A rational local energy for a quadratic-plus-quartic potential on the line

(a) A particle on the line has H = −d²/dx² + V with V = x⁴/4 − x²/2 (ħ²/2m = 1). E₀ is its lowest energy. Bound E₀ by Barta's inequality, with a polynomial factor in the positive function, and by a trial state.
(b) As in (a), with V = x⁴/2 − x²/2.
(c) As in (a), with V = 2x⁴ − x²/2.

Bounds are rounded outwards (lower ones down, upper ones up). Gaps and percentages come from the rounded numbers as printed.

(a) The ground state has no node, so work among even states. By symmetry all formulas are written for x > 0.

If ψ > 0 and U = Hψ/ψ, the energy of any gψ is ∫ψ²(g′² + Ug²), so E₀ ≥ inf U.

Take ψ = φ = e^(−x²/4). Then
  ψ′/φ = −x/2
  ψ″/φ = x²/4 − 1/2
  U = x⁴/4 − 3x²/4 + 1/2
  U + 1/16 = x⁴/4 − 3x²/4 + 9/16 = (1/4)(x² − 3/2)² ≥ 0
so E₀ ≥ −1/16 = −0.0625.

Take ψ = (1 + 3x²/8)φ with φ = e^(−x²/2). Then
  ψ′/φ = −3x³/8 − x/4
  ψ″/φ = 3x⁴/8 − 7x²/8 − 1/4
  U = (3x⁶/32 − 5x⁴/16 + 3x²/8 + 1/4)/(1 + 3x²/8)
  (3x² + 8)(U − 1/4) = 3x⁶/4 − 5x⁴/2 + 9x²/4 = (3/4)x²(x² − 5/3)² + x²/6 ≥ 0
so E₀ ≥ 1/4 = 0.25.

Take ψ = (1 + 27x²/50 + x⁴/10)φ with φ = e^(−7x²/10). Then
  ψ′/φ = −7x⁵/50 − 89x³/250 − 8x/25
  ψ″/φ = 49x⁶/250 − 126x⁴/625 − 31x²/50 − 8/25
  U = (x⁸/40 − 111x⁶/1000 + 227x⁴/1250 + 3x²/25 + 8/25)/(1 + 27x²/50 + x⁴/10)
  (5x⁴ + 27x² + 50)(U − 5/16) = 5x⁸/4 − 111x⁶/20 + 3007x⁴/400 − 39x²/16 + 3/8 = (5/4)(x⁴ − 111x²/50 + 1/2)² + 107x⁴/1000 + 27x²/80 + 1/16 ≥ 0
so E₀ ≥ 5/16 = 0.3125.

Upper bound. The mean energy of any trial state is at least E₀. The state ψ = e^(−ax²/2) has ⟨xⁿ⁺²⟩/⟨xⁿ⟩ = (n + 1)/(2a), and kinetic energy a/2. So ⟨H⟩ = a/2 + 3/(16a²) − 1/(4a), which has a minimum near a = 0.728, and a = 2/3 gives E₀ ≤ 1/3 + 27/64 − 3/8 = 73/192 < 0.3803.

A more flexible state does better. Take ψ = (1 + x²/2)φ with φ = e^(−5x²/8), so that ψ′/φ = −5x³/8 − x/4. Averaging over the normalized φ², ⟨xⁿ⁺²⟩/⟨xⁿ⟩ = 2(n + 1)/5, so ⟨x²⟩ = 2/5, ⟨x⁴⟩ = 12/25, ⟨x⁶⟩ = 24/25 and ⟨x⁸⟩ = 336/125. Then
  norm = ⟨x⁴/4 + x² + 1⟩ = 3/25 + 2/5 + 1 = 38/25
  kinetic = ⟨25x⁶/64 + 5x⁴/16 + x²/16⟩ = 3/8 + 3/20 + 1/40 = 11/20
  potential = ⟨x⁸/16 + x⁶/8 − x⁴/4 − x²/2⟩ = 21/125 + 3/25 − 3/25 − 1/5 = −4/125
and E₀ ≤ (11/20 − 4/125)/(38/25) = 259/760 < 0.3408.

So 0.3125 ≤ E₀ ≤ 0.3408, a gap of 4.8% of the zero-point energy (0.588). Numerically (uncertified) E₀ ≈ 0.33796. On the same scale the lower bounds −0.0625, 0.2500 and 0.3125 miss it by 68%, 15% and 4.3%, and the upper bounds 0.3803 and 0.3408 by 7.2% and 0.48%.

(b) Take ψ = φ = e^(−x²/4). Then
  ψ′/φ = −x/2
  ψ″/φ = x²/4 − 1/2
  U = x⁴/2 − 3x²/4 + 1/2
  U − 7/32 = x⁴/2 − 3x²/4 + 9/32 = (1/2)(x² − 3/4)² ≥ 0
so E₀ ≥ 7/32 > 0.218.

Take ψ = (1 + 13x²/30)φ with φ = e^(−7x²/10). Then
  ψ′/φ = −91x³/150 − 8x/15
  ψ″/φ = 637x⁴/750 − 161x²/150 − 8/15
  U = (13x⁶/60 − 283x⁴/500 + 43x²/75 + 8/15)/(1 + 13x²/30)
  (13x² + 30)(U − 38/75) = 13x⁶/2 − 849x⁴/50 + 796x²/75 + 4/5 = (x² − 4/3)²(13x²/2 + 53/150) + 116/675 ≥ 0
so E₀ ≥ 38/75 > 0.506.

Upper bound, from the last function. Averaging over the normalized φ², ⟨xⁿ⁺²⟩/⟨xⁿ⟩ = 5(n + 1)/14, so ⟨x²⟩ = 5/14, ⟨x⁴⟩ = 75/196, ⟨x⁶⟩ = 1875/2744 and ⟨x⁸⟩ = 9375/5488. Then
  norm = ⟨169x⁴/900 + 13x²/15 + 1⟩ = 169/2352 + 13/42 + 1 = 1083/784
  kinetic = ⟨8281x⁶/22500 + 728x⁴/1125 + 64x²/225⟩ = 169/672 + 26/105 + 32/315 = 173/288
  potential = ⟨169x⁸/1800 + 611x⁶/1800 + x⁴/15 − x²/2⟩ = 21125/131712 + 15275/65856 + 5/196 − 5/28 = 10505/43904
and E₀ ≤ (173/288 + 10505/43904)/(1083/784) < 0.609.

So 0.506 ≤ E₀ ≤ 0.609, a gap of 14% of the zero-point energy (0.719). Numerically (uncertified) E₀ ≈ 0.5939. On the same scale the lower bounds 0.218 and 0.506 miss it by 52% and 12%, and the upper by 2.1%.

(c) Take ψ = φ = e^(−x²/2). Then
  ψ′/φ = −x
  ψ″/φ = x² − 1
  U = 2x⁴ − 3x²/2 + 1
  U − 23/32 = 2x⁴ − 3x²/2 + 9/32 = 2(x² − 3/8)² ≥ 0
so E₀ ≥ 23/32 > 0.7187.

Take ψ = (1 + 3x²/5)φ with φ = e^(−23x²/20). Then
  ψ′/φ = −69x³/50 − 11x/10
  ψ″/φ = 1587x⁴/500 − 161x²/100 − 11/10
  U = (6x⁶/5 − 737x⁴/500 + 111x²/100 + 11/10)/(1 + 3x²/5)
  (3x² + 5)(U − 279/256) = 6x⁶ − 737x⁴/100 + 2919x²/1280 + 13/256 = (x² − 5/8)²(6x² + 13/100) + 127x²/1280 ≥ 0
so E₀ ≥ 279/256 > 1.0898.

Take ψ = (1 + 49x²/50 + 7x⁴/20)φ with φ = e^(−63x²/40). Then
  ψ′/φ = −441x⁵/400 − 1687x³/1000 − 119x/100
  ψ″/φ = 27783x⁶/8000 − 3969x⁴/20000 − 21x²/16 − 119/100
  U = (7x⁸/10 − 13503x⁶/8000 + 34169x⁴/20000 + 13x²/16 + 119/100)/(1 + 49x²/50 + 7x⁴/20)
  (35x⁴ + 98x² + 100)(U − 29/25) = 70x⁸ − 13503x⁶/80 + 26049x⁴/200 − 3243x²/100 + 3 = 70(x⁴ − 1929x²/1600 + 1/5)² + 127433x⁴/256000 + 531x²/400 + 1/5 ≥ 0
so E₀ ≥ 29/25 = 1.16.

Upper bound. The mean energy of any trial state is at least E₀. The state ψ = e^(−ax²/2) has ⟨xⁿ⁺²⟩/⟨xⁿ⟩ = (n + 1)/(2a), and kinetic energy a/2. So ⟨H⟩ = a/2 + 3/(2a²) − 1/(4a), which has a minimum near a = 1.73, and a = 5/3 gives E₀ ≤ 5/6 + 27/50 − 3/20 = 367/300 < 1.2234.

A more flexible state does better. Take ψ = (1 + 3x²/4)φ with φ = e^(−21x²/16), so that ψ′/φ = −63x³/32 − 9x/8. Averaging over the normalized φ², ⟨xⁿ⁺²⟩/⟨xⁿ⟩ = 4(n + 1)/21, so ⟨x²⟩ = 4/21, ⟨x⁴⟩ = 16/147, ⟨x⁶⟩ = 320/3087 and ⟨x⁸⟩ = 1280/9261. Then
  norm = ⟨9x⁴/16 + 3x²/2 + 1⟩ = 3/49 + 2/7 + 1 = 66/49
  kinetic = ⟨3969x⁶/1024 + 567x⁴/128 + 81x²/64⟩ = 45/112 + 27/56 + 27/112 = 9/8
  potential = ⟨9x⁸/8 + 87x⁶/32 + 5x⁴/4 − x²/2⟩ = 160/1029 + 290/1029 + 20/147 − 2/21 = 164/343
and E₀ ≤ (9/8 + 164/343)/(66/49) = 4399/3696 < 1.1903.

So 1.1600 ≤ E₀ ≤ 1.1903, a gap of 2.5% of the zero-point energy (1.22). Numerically (uncertified) E₀ ≈ 1.18777. On the same scale the lower bounds 0.7187, 1.0898 and 1.1600 miss it by 38%, 8.0% and 2.3%, and the upper bounds 1.2234 and 1.1903 by 2.9% and 0.21%.